Is the CCSD density matrix that of any state? Phosphorane (PH₅) with P–H3 and P–H5 at 3 Å, (8e, 8o)

The model geometry is D3h, with these bond lengths in Å: P–H1, P–H2, P–H4 1.43; P–H3, P–H5 1.49. From there P–H3 and P–H5 are set to 3 Å, the pieces moving rigidly. H is the Coulomb Hamiltonian of 8 electrons in the 8 natural orbitals of a ¹A₁ CASSCF/cc-pVDZ solution, with 6 inner orbitals (4 a₁, 1 b₁, 1 b₂) kept full. This finite model is defined by its integrals in double precision, and its lower bounds say nothing about the continuum.

Orbitals (C2v labels; main atomic weights):
1 (b₁): σ(P–H2, P–H4); H2/H4 1s 51%, P 3p 47%
2 (a₁): σ(P–H1); H1 1s 45%, P 3p 40%
3 (b₂): P 3p
4 (a₁): nonbonding; H3/H5 1s 99%
5 (b₂): σ*(P–H3, P–H5); H3/H5 1s 94%
6 (a₁): σ*(P–H); P 3s 27%, H2/H4 1s 25%, non-valence 29%
7 (a₁): σ*(P–H1); P 3p 41%, H1 1s 34%, non-valence 19%
8 (b₁): σ*(P–H2, P–H4); P 3p 48%, H2/H4 1s 39%, non-valence 13%

The determinant Φ with occupations |22220000⟩ lies at −343.1867 hartree. E is H's lowest singlet eigenvalue, in millihartree (mEh) from there, and −E will be called the correlation energy. Which positivity conditions do the CCSD moments break, and does that take the CCSD energy below E?

Energy bounds are rounded outwards (lower ones down, upper ones up), and the Hartree–Fock, MP2, CCSD and CCSD(T) energies towards E. The bounds' gaps, and the percentages that follow, come from the printed numbers.

⟨H⟩ is linear in the one- and two-electron density matrices (the moments), so its minimum under conditions that every state obeys is a lower bound, here certified in interval arithmetic. The minimizing moments are called the optimum. With annihilators a, occupations n = a†a and their total N, ⟨B†B⟩ ≥ 0 for any linear combination B of monomials aa (D), a†a† (Q) or a†a (G). For aaa (T1) or a†aa (T2), the three-electron terms cancel in ⟨B†B + BB†⟩ ≥ 0. The moments are spin-invariant, and obey the sum rules ⟨X(N − 8)⟩ = ⟨XS_z⟩ = 0 for X = 1 or a†a.

Full CI (492 ¹A₁ functions) gives a state Ψ with the leading weights |22220000⟩ 0.545, |22202000⟩ 0.410, |22020200⟩ 0.0094, |22002200⟩ 0.0069, |22111100⟩ 0.0064, |20220110⟩ 0.0026. Ψ proves E ≤ −255.754 and is numerically exact, so a lower bound's gap to that is its own slack. MP2, CCSD (iterated from the CISD amplitudes) and CCSD(T) are floating-point values for the same H, on the restricted Hartree–Fock solution that Φ relaxes to. Its HOMO–LUMO gap is 0.18 hartree. In mEh from Φ, it lies at −39.954, MP2 at −169.817, CCSD at −255.644 and CCSD(T) at −258.940.

The CCSD moments are symmetrized matrix elements between its left (Λ) and right states. They obey the sum rules and give its energy, but since the two states differ, squares need not be positive. Like the optima, they are uncertified. In this selection, n with no arrow counts both spins, and S is an orbital's spin.
rounded mean of | Ψ | CCSD | DQG+T1+T2 | DQG
n₁ | 1.990 | 1.990 | 1.990 | 1.981
n₂ | 1.974 | 1.975 | 1.974 | 1.970
n₃ | 1.954 | 1.948 | 1.953 | 1.941
n₄ | 1.139 | 1.138 | 1.140 | 1.171
n₅ | 0.861 | 0.862 | 0.860 | 0.831
n₆ | 0.057 | 0.062 | 0.057 | 0.064
n₇ | 0.016 | 0.016 | 0.016 | 0.021
n₈ | 0.010 | 0.010 | 0.010 | 0.020
a†₅↑a†₅↓a₄↓a₄↑ | −0.490 | −0.487 | −0.490 | −0.487
a†₆↑a†₆↓a₃↓a₃↑ | −0.126 | −0.128 | −0.126 | −0.142
a†₇↑a†₇↓a₂↓a₂↑ | −0.062 | −0.063 | −0.062 | −0.064
S₃·S₅ | −0.005 | −0.010 | −0.005 | −0.008
S₆·S₇ | −0.005 | −0.004 | −0.005 | −0.006

An eigenvalue is the least value of a condition's mean square over B with coefficients of norm 1. For the CCSD moments:
condition | eigenvalue | its operator B
D | −0.0029 | 0.53 a₆↓a₅↑ − 0.53 a₆↑a₅↓ − 0.39 a₅↓a₄↑ + 0.39 a₅↑a₄↓ + 0.20 a₆↓a₃↑ + …
Q | −0.0032 | 0.52 a†₃↑a†₄↓ − 0.52 a†₃↓a†₄↑ + 0.37 a†₃↑a†₆↓ − 0.37 a†₃↓a†₆↑ − 0.29 a†₄↑a†₅↓ + …
G | −0.0055 | 0.55 a†₃↑a₅↑ + 0.55 a†₃↓a₅↓ − 0.38 a†₄↑a₆↑ − 0.38 a†₄↓a₆↓ + 0.10 a†₆↑a₄↑ + …
T1 | −0.0057 | 0.48 a₆↑a₄↓a₄↑ + 0.43 a₆↑a₅↓a₃↑ − 0.42 a₆↑a₅↑a₃↓ + 0.40 a₆↑a₅↓a₅↑ − 0.31 a₅↓a₅↑a₄↑ + …
T2 | −0.016 | 0.48 a†₄↓a₅↓a₅↑ − 0.36 n₅↑a₄↑ − 0.36 n₅↓a₄↑ + 0.26 n₄↓a₄↑ − 0.23 a†₃↓a₅↓a₄↑ + …

CCSD violates D, for example on orbitals 4 [nonbonding] and 5 [σ*(P–H3, P–H5)]. Take B₁ = a₄↓a₄↑ and B₂ = a₅↓a₅↑.
rounded mean of | Ψ | CCSD
B₁†B₁ = n₄↑n₄↓ | 0.5655 | 0.5593
B₂†B₂ = n₅↑n₅↓ | 0.4263 | 0.4214
B₁†B₂ = a†₄↑a†₄↓a₅↓a₅↑ | −0.4902 | −0.4870
In the last column the cross term's size exceeds the Cauchy–Schwarz limit √(0.5593×0.4214) = 0.4855. For B = 5B₁ + 6B₂, ⟨B†B⟩ = 25×0.5593 + 36×0.4214 − 60×0.4870 = −0.0671, against 0.0723 in Ψ.

CCSD violates Q, for example on orbitals 4 [nonbonding] and 5 [σ*(P–H3, P–H5)]. Take B₁ = a†₅↑a†₅↓ and B₂ = a†₄↑a†₄↓.
rounded mean of | Ψ | CCSD
B₁†B₁ = (1−n₅↑)(1−n₅↓) = 1 − n₅↑ − n₅↓ + n₅↑n₅↓ | 0.5652 | 0.5596
B₂†B₂ = (1−n₄↑)(1−n₄↓) = 1 − n₄↑ − n₄↓ + n₄↑n₄↓ | 0.4267 | 0.4214
B₁†B₂ = a₅↓a₅↑a†₄↑a†₄↓ = a†₄↑a†₄↓a₅↓a₅↑ | −0.4902 | −0.4870
In the last column the cross term's size exceeds the Cauchy–Schwarz limit √(0.5596×0.4214) = 0.4856. For B = 5B₁ + 6B₂, ⟨B†B⟩ = 25×0.5596 + 36×0.4214 − 60×0.4870 = −0.0596, against 0.0792 in Ψ.

CCSD violates G, for example on orbitals 3 [P 3p], 4 [nonbonding], 5 [σ*(P–H3, P–H5)] and 6 [σ*(P–H)]. Take B₁ = a†₆↑a₃↓, B₂ = a†₄↑a₅↓ and B₃ = a†₃↑a₆↓.
rounded mean of | Ψ | CCSD
B₁†B₁ = n₃↓(1−n₆↑) = n₃↓ − n₃↓n₆↑ | 0.9689 | 0.9652
B₂†B₂ = (1−n₄↑)n₅↓ = n₅↓ − n₄↑n₅↓ | 0.4287 | 0.4280
B₃†B₃ = (1−n₃↑)n₆↓ = n₆↓ − n₃↑n₆↓ | 0.0203 | 0.0223
B₁†B₂ = a†₃↓a₆↑a†₄↑a₅↓ = −a†₃↓a†₄↑a₆↑a₅↓ | 0.0379 | 0.0637
B₁†B₃ = a†₃↓a₆↑a†₃↑a₆↓ = −a†₃↑a†₃↓a₆↓a₆↑ | 0.1258 | 0.1278
B₂†B₃ = a†₅↓a₄↑a†₃↑a₆↓ = −a†₃↑a†₅↓a₆↓a₄↑ | 0.0343 | 0.0637
For B = B₁ + B₂ − 7B₃, the last column gives ⟨B†B⟩ = 0.9652 + 0.4280 + 49×0.0223 + 2×0.0637 − 14×0.1278 − 14×0.0637 = −0.0677, against 0.2267 in Ψ.

CCSD violates T1, for example on orbitals 3 [P 3p], 4 [nonbonding], 5 [σ*(P–H3, P–H5)] and 6 [σ*(P–H)]. Take B₁ = a₄↓a₄↑a₃↑, B₂ = a₅↓a₅↑a₃↑ and B₃ = a₆↓a₅↑a₄↑ (braces are anticommutators).
rounded mean of | Ψ | CCSD
{B₁†, B₁} = n₃↑n₄↑n₄↓ + (1−n₃↑)(1−n₄↑)(1−n₄↓) = 1 − n₃↑ − n₄↑ − n₄↓ + n₃↑n₄↑ + n₃↑n₄↓ + n₄↑n₄↓ | 0.5632 | 0.5443
{B₂†, B₂} = n₃↑n₅↑n₅↓ + (1−n₃↑)(1−n₅↑)(1−n₅↓) | 0.4282 | 0.4368
{B₃†, B₃} = n₄↑n₅↑n₆↓ + (1−n₄↑)(1−n₅↑)(1−n₆↓) | 0.0049 | 0.0128
{B₁†, B₂} = [n₃↑ + (1−n₃↑)]a†₄↑a†₄↓a₅↓a₅↑ = a†₄↑a†₄↓a₅↓a₅↑ | −0.4902 | −0.4870
{B₁†, B₃} = −[n₄↑ + (1−n₄↑)]a†₃↑a†₄↓a₆↓a₅↑ = −a†₃↑a†₄↓a₆↓a₅↑ | 0.0379 | 0.0637
{B₂†, B₃} = [n₅↑ + (1−n₅↑)]a†₃↑a†₅↓a₆↓a₄↑ = a†₃↑a†₅↓a₆↓a₄↑ | −0.0343 | −0.0637
For B = 3B₁ + 4B₂ + 3B₃, the last column gives ⟨B†B + BB†⟩ = 9×0.5443 + 16×0.4368 + 9×0.0128 − 24×0.4870 + 18×0.0637 − 24×0.0637 = −0.0675, against 0.0583 in Ψ.

CCSD violates T2, for example on orbitals 3 [P 3p], 4 [nonbonding], 5 [σ*(P–H3, P–H5)] and 6 [σ*(P–H)]. Take B₁ = a†₃↓a₅↓a₅↑, B₂ = a†₃↓a₄↓a₄↑ and B₃ = a†₆↑a₅↑a₄↑.
rounded mean of | Ψ | CCSD
{B₁†, B₁} = (1−n₃↓)n₅↑n₅↓ + n₃↓(1−n₅↑)(1−n₅↓) = n₃↓ − n₃↓n₅↑ − n₃↓n₅↓ + n₅↑n₅↓ | 0.5634 | 0.5441
{B₂†, B₂} = (1−n₃↓)n₄↑n₄↓ + n₃↓(1−n₄↑)(1−n₄↓) | 0.4290 | 0.4365
{B₃†, B₃} = n₄↑n₅↑(1−n₆↑) + (1−n₄↑)(1−n₅↑)n₆↑ | 0.0057 | 0.0124
{B₁†, B₂} = [(1−n₃↓) + n₃↓]a†₅↑a†₅↓a₄↓a₄↑ = a†₅↑a†₅↓a₄↓a₄↑ | −0.4902 | −0.4870
{B₁†, B₃} = −[n₅↑ + (1−n₅↑)]a†₅↓a†₆↑a₄↑a₃↓ = −a†₅↓a†₆↑a₄↑a₃↓ | 0.0379 | 0.0637
{B₂†, B₃} = [n₄↑ + (1−n₄↑)]a†₄↓a†₆↑a₅↑a₃↓ = a†₄↓a†₆↑a₅↑a₃↓ | −0.0343 | −0.0637
For B = 3B₁ + 4B₂ + 4B₃, the last column gives ⟨B†B + BB†⟩ = 9×0.5441 + 16×0.4365 + 16×0.0124 − 24×0.4870 + 24×0.0637 − 32×0.0637 = −0.1183, against 0.0730 in Ψ.

The lower bounds L are:
conditions | L | gap over −E | seconds
DQ | −451.545 | 77% | 0.07
DQG | −265.654 | 3.9% | 0.1
DQG+T1 | −258.011 | 0.88% | 0.3
DQG+T1+T2 | −255.892 | 0.054% | 1.6
Each comes with an identity ⟨H⟩ − L = a sum of squares, which holds for any moments that obey the sum rules. Split by condition, the certificates found give, in mEh:
certificate | moments | D | Q | G | T1 | T2 | rounding | ⟨H⟩ − L
DQ | Ψ | 98.320 | 97.471 | – | – | – | 0.000 | 195.791
DQ | CCSD | 95.548 | 100.353 | – | – | – | 0.000 | 195.901
DQG | Ψ | 0.993 | 1.835 | 7.071 | – | – | 0.001 | 9.900
DQG | CCSD | 0.888 | 1.534 | 7.589 | – | – | −0.001 | 10.010
DQG+T1 | Ψ | 0.120 | 0.074 | 0.688 | 1.374 | – | 0.001 | 2.257
DQG+T1 | CCSD | 0.132 | −0.426 | 0.918 | 1.742 | – | 0.001 | 2.367
DQG+T1+T2 | Ψ | 0.003 | 0.010 | 0.005 | 0.006 | 0.113 | 0.001 | 0.138
DQG+T1+T2 | CCSD | 0.012 | −0.138 | 0.030 | −0.003 | 0.346 | 0.001 | 0.248

CCSD is at least 0.110 mEh above E (about 0.043% of −E), although no state has its moments. DQG+T1 already shows that CCSD(T) is below E, and DQG+T1+T2 puts it at least 3.048 mEh below (about 1.2% of −E). MP2 is at least 85.937 mEh above E (about 34% of −E).